Delsarte–Yudin bounds for 122 particles on the sphere S⁷ with the Yukawa repulsion exp(−1.5r)/r

N = 122 classical particles lie on the unit sphere in ℝ⁸, and r is the chord between two. The energy E sums exp(−1.5r)/r over all 7381 pairs, and E₀ is its minimum.

Bounds are rounded outwards (lower ones down, upper ones up). Gaps come from the printed bounds.

Write exp(−1.5r)/r as f(t), with t = x·y = 1 − r²/2. The zonal polynomials of S⁷ are P₁ = t, P₂ = (8t² − 1)/7, P₃ = (10t³ − 3t)/7, P₄ = (40t⁴ − 20t² + 1)/21, P₅ = (56t⁵ − 40t³ + 5t)/21, P₆ = (896t⁶ − 840t⁴ + 180t² − 5)/231, … By the addition theorem, each structure factor S_k = 1 + (1/61) Σ_pairs P_k(t) is a sum of squares. For h = Σ c_k P_k,
E = 7442 c₀ − 61 h(1) + Σ_pairs (f − h) + 61 Σ_(k≥1) c_k S_k,
so E₀ ≥ 7442 c₀ − 61 h(1) if h ≤ f and c₁, c₂, … ≥ 0.

Where should h touch f? The uniform moments are ⟨t^j⟩ = 0, 1/8, 0, 3/80, 0, 1/64, … If S₁ to S_m vanished, a particle's 121 partners would have Σ t^j = 122⟨t^j⟩ − 1 = −1, 57/4, −1, 143/40, −1, 29/32, … up to j = m. Rule m, the Gauss or Radau quadrature for these sums, puts w partners at each root t of a polynomial. As f's derivatives are nonnegative, its Hermite interpolant there is an h ≤ f. Each has c_k ≥ 0, and proves E₀ ≥ 61 Σ w f. The last column is the rule's own 1 + Σ w P_(m+1)(t), which no real configuration can make negative. All entries are calculated from the unrounded t and w.
m | polynomial | t (w) | f(t) | lower bound | S_(m+1)
1 | 121t + 1 | −0.008 (121) | 0.08368 | 617 | −16
2 | (t + 1)(480t − 53) | −1 (12.93), 0.110 (108.07) | 0.02489, 0.1014 | 687.9 | −17
3 | 452t² + 28t − 53 | −0.375 (56.5), 0.313 (64.5) | 0.05014, 0.1470 | 751.0 | −3.5
4 | (t + 1)(530t² − 50t − 53) | −1 (2.26), −0.273 (66.16), 0.367 (52.58) | 0.02489, 0.05726, 0.1643 | 761.58 | −2.7
5 | 390t³ + 140t² − 89t − 14 | −0.631 (14.91), −0.139 (63.98), 0.410 (42.11) | 0.03689, 0.06889, 0.1806 | 766.33 | 0.90
At m = 6 the rule needs w = −2.4 at t = −1. Rule 5 has S₇ = 2.9, S₈ = 1.1, S₉ = −0.35, S₁₀ = 1.0, S₁₁ = 1.5.

For an explicit h of degree 5, round the nodes to −0.6, −0.6, −0.1, −0.1, 0.4, 0.4 (doubled where h is tangent). Calculated unrounded and shown to 6 decimals, f's divided differences are
order 0: 0.038202, 0.038202, 0.072869, 0.072869, 0.176519, 0.176519
order 1: 0.043972, 0.069334, 0.106815, 0.207299, 0.388807
order 2: 0.050724, 0.074963, 0.200968, 0.363016
order 3: 0.048478, 0.126005, 0.324098
order 4: 0.077527, 0.198093
order 5: 0.120566
h = 0.038202 + 0.043972(t + 0.6) + 0.050724(t + 0.6)² + 0.048478(t + 0.6)²(t + 0.1) + 0.077527(t + 0.6)²(t + 0.1)² + 0.120566(t + 0.6)²(t + 0.1)²(t − 0.4)
= 0.084697 + 0.131005t + 0.141746t² + 0.163044t³ + 0.198093t⁴ + 0.120566t⁵
= 0.109843 + 0.194989 P₁ + 0.210693 P₂ + 0.174414 P₃ + 0.103999 P₄ + 0.045212 P₅.
Here f − h = (t + 0.6)²(t + 0.1)²(t − 0.4)² f⁽⁶⁾(ξ)/720 ≥ 0, h(1) = 0.83915 and E₀ ≥ 766.2.

Rule 5 violates S₉ ≥ 0. Linear programs go further, with h ≤ f proved in interval arithmetic.
degree | k > 5 held at S_k ≈ 0 | nearest shells t (w) with w ≥ 0.01, uncertified | lower bound | next S_k ≤ −0.002 (k ≤ 20) | seconds
9 | 9 | −0.417 (11.89), −0.112 (58.25), 0.414 (41.15) | 766.51 | – | 0.06

The best of 407 numerical descents has, numerically, 97 kinds of site, with t from −0.895 to 0.574. Its verified energy gives 766.51 ≤ E₀ ≤ 767.98. Random positions average 832.52, so the correlation energy (the amount that the upper bound saves) is 64.54. Relative to the correlation energy, the gap is 234% at degree 1, 124% at 2, 26% at 3, 9.9% at 4, 2.6% at 5 and 2.3% at 9.

Of the remaining gap of 1.47, Σ (f − h) supplies 57.3% (all shares are uncertified, and from unrounded values). Here the trial's pairs are assigned to the relaxed optimum's nearest shell in t:
r | partners, relaxed | partners, trial | share of gap
1.083 | 41.2 | 44.07 | 46.7%
1.491 | 58.3 | 49.59 | 5.9%
1.684 | 11.9 | 19.77 | 0.5%
1.830 | 9.71 | 7.57 | 4.2%
The S_k supply 42.7%. Forbidding P_k at degree 9 adds the last column to the relative gap. A 0 means zero within the solvers' tolerance.
k | c_k | relaxed S_k | trial S_k | share of gap | loss
1 | 0.195 | 0 | 1.2×10⁻⁷ | under 0.1% | 669%
2 | 0.211 | 0 | 0.00023 | 0.2% | 213%
3 | 0.174 | 0 | 0.00080 | 0.6% | 106%
4 | 0.105 | 0 | 0.0096 | 4.2% | 22%
5 | 0.0428 | 0 | 0.069 | 12.4% | 6.7%
6 | 0 | 1.0 | 1.5 | 0% | 0
7 | 0 | 2.6 | 1.9 | 0% | 0
8 | 0 | 1.1 | 0.78 | 0% | 0
9 | 0.00891 | 0 | 0.68 | 25.3% | 0.28%

No slack term can exceed the gap, so a ground state has every r ≥ 0.28 (by interval bounds on the last f − h; the trial's least is 0.924) and S₁ ≤ 1.47/(61c₁) ≤ 0.13, or |Σx| ≤ 4.0.